Ground state of a quantum graph with one independent loop and seven Dirichlet ends

The wires are AB, AC, AD, DE, IK, EO, IO of length 1; DF, EH, FI, GJ, HO, JO, LO of length 2; DG, HL, JL, FO, GO of length 4. On each, the Hamiltonian is −d²/dx². At an end marked O, ψ = 0. At the vertices A to L, ψ is continuous and its outgoing slopes add up to zero. Bound the lowest level λ₁.

Bounds are rounded outwards (lower ones down, upper ones up), and the tabulated energies are rounded up. Gaps come from the printed bounds.

The total length is 41, and cutting AB, AC, AD or IK would isolate a part from O, so rearrangement onto an interval with one free end gives λ₁ ≥ π²/6724 ≥ 0.00146.

The torsion function w solves −w″ = 1. Its vertex values, named after the vertices, obey Σ(own − neighbour's)/ℓ = Σℓ/2, summed over a vertex's wires, of lengths ℓ:

6A − 2B − 2C − 2D = 3
−2A + 2B = 1
−2A + 2C = 1
−4A + 11D − 4E − 2F − G = 16
−2D + 5E − H = 4
−2D + 5F − 2I = 16
−D + 4G − 2J = 20
−2E + 5H − L = 16
−F + 5I − 2K = 4
−2G + 5J − L = 16
−2I + 2K = 1
−H − J + 4L = 20

So (A, B, C, D, E, F, G, H, I, J, K, L) = (2015, 2080, 2080, 1690, 993, 1360, 1758, 1065, 670, 1371, 735, 1259)/130.

wire | ℓ | w, with x from the first end | maximum | ∫w | ∫w²
AB | 1 | 31/2 + x − x²/2 | 16 at B | 95/6 | 250.72
AC | 1 | 31/2 + x − x²/2 | 16 at C | 95/6 | 250.72
AD | 1 | 31/2 − 2x − x²/2 | 31/2 at A | 43/3 | 205.97
DE | 1 | 13 − 316x/65 − x²/2 | 13 at D | 10.40 | 110.61
DF | 2 | 13 − 7x/26 − x²/2 | 13 at D | 941/39 | 292.20
DG | 4 | 13 + 277x/130 − x²/2 | 15.27 at x = 277/130 | 58.38 | 853.55
EH | 2 | 993/130 + 83x/65 − x²/2 | 8.454 at x = 83/65 | 16.50 | 136.18
FI | 2 | 136/13 − 43x/26 − x²/2 | 136/13 at F | 635/39 | 137.29
GJ | 2 | 879/65 − 127x/260 − x²/2 | 13.52 at G | 24.74 | 307.45
HL | 4 | 213/26 + 617x/260 − x²/2 | 11.01 at x = 617/260 | 41.09 | 424.20
IK | 1 | 67/13 + x − x²/2 | 147/26 at K | 214/39 | 30.13
JL | 4 | 1371/130 + 116x/65 − x²/2 | 12.14 at x = 116/65 | 1786/39 | 525.96
EO | 1 | 993/130 − 464x/65 − x²/2 | 7.638 at E | 3.90 | 20.09
FO | 4 | 136/13 − 8x/13 − x²/2 | 136/13 at F | 1024/39 | 210.25
GO | 4 | 879/65 − 359x/260 − x²/2 | 13.52 at G | 32.38 | 324.49
HO | 2 | 213/26 − 161x/52 − x²/2 | 213/26 at H | 8.86 | 50.47
IO | 1 | 67/13 − 121x/26 − x²/2 | 67/13 at I | 2.66 | 9.29
JO | 2 | 1371/130 − 1111x/260 − x²/2 | 10.55 at J | 11.21 | 81.45
LO | 2 | 1259/130 − 999x/260 − x²/2 | 9.685 at L | 10.35 | 69.25

For a positive function, the least value of −w″/w is a lower bound (Barta), so λ₁ ≥ 1/max w ≥ 0.06250. As a trial state, w gives λ₁ ≤ ∫w/∫w² ≈ 384.4/4290, at most 0.08961.

Grounding one more vertex (ψ = 0 there) gives a lowest level of at most λ₂. The new torsion function peaks at 11.23 for A, 12.27 for B, 12.27 for C, 10.6155 for D, 12.22 for E, 12.81 for F, 12.82 for G, 14.36 for H, 15 for I, 14.59 for J, 15.51 for K and 15.28 for L. With D grounded it has A = 5/2, B = 3, C = 3, E = 126/65, F = 58/13, G = 606/65, H = 74/13, I = 41/13, J = 562/65, K = 95/26, L = 558/65 and peaks on JL, so Barta gives λ₂ ≥ 0.0942.

With more digits, the energy of w is 384.42/4290.3 ≈ 0.08960, and its variance is 41/4290.3 − 0.08960² ≈ 0.001528. Temple's bound is 0.08960 − 0.001528/(0.0942 − 0.08960), which leaves nothing. Each further step solves −v″ = w and replaces w by v. The table gives its energy and variance, and Temple's bound both with λ₂ ≥ 0.0942 and with λ₂ ≥ 0.148, which an exact count of levels proves.

step | upper | variance | lower, with 0.0942 | with 0.148 | smaller gap/upper | time so far
1 | 0.089602 | 0.001528 | no bound | 0.06343 | 29% | <1 ms
2 | 0.08691 | 5.34×10⁻⁵ | 0.07958 | 0.08603 | 1.0% | 3 ms
3 | 0.086577 | 8.5×10⁻⁶ | 0.08546 | 0.08643 | 0.17% | 6 ms
4 | 0.086510 | 1.91×10⁻⁶ | 0.086261 | 0.086478 | 0.037% | 9 ms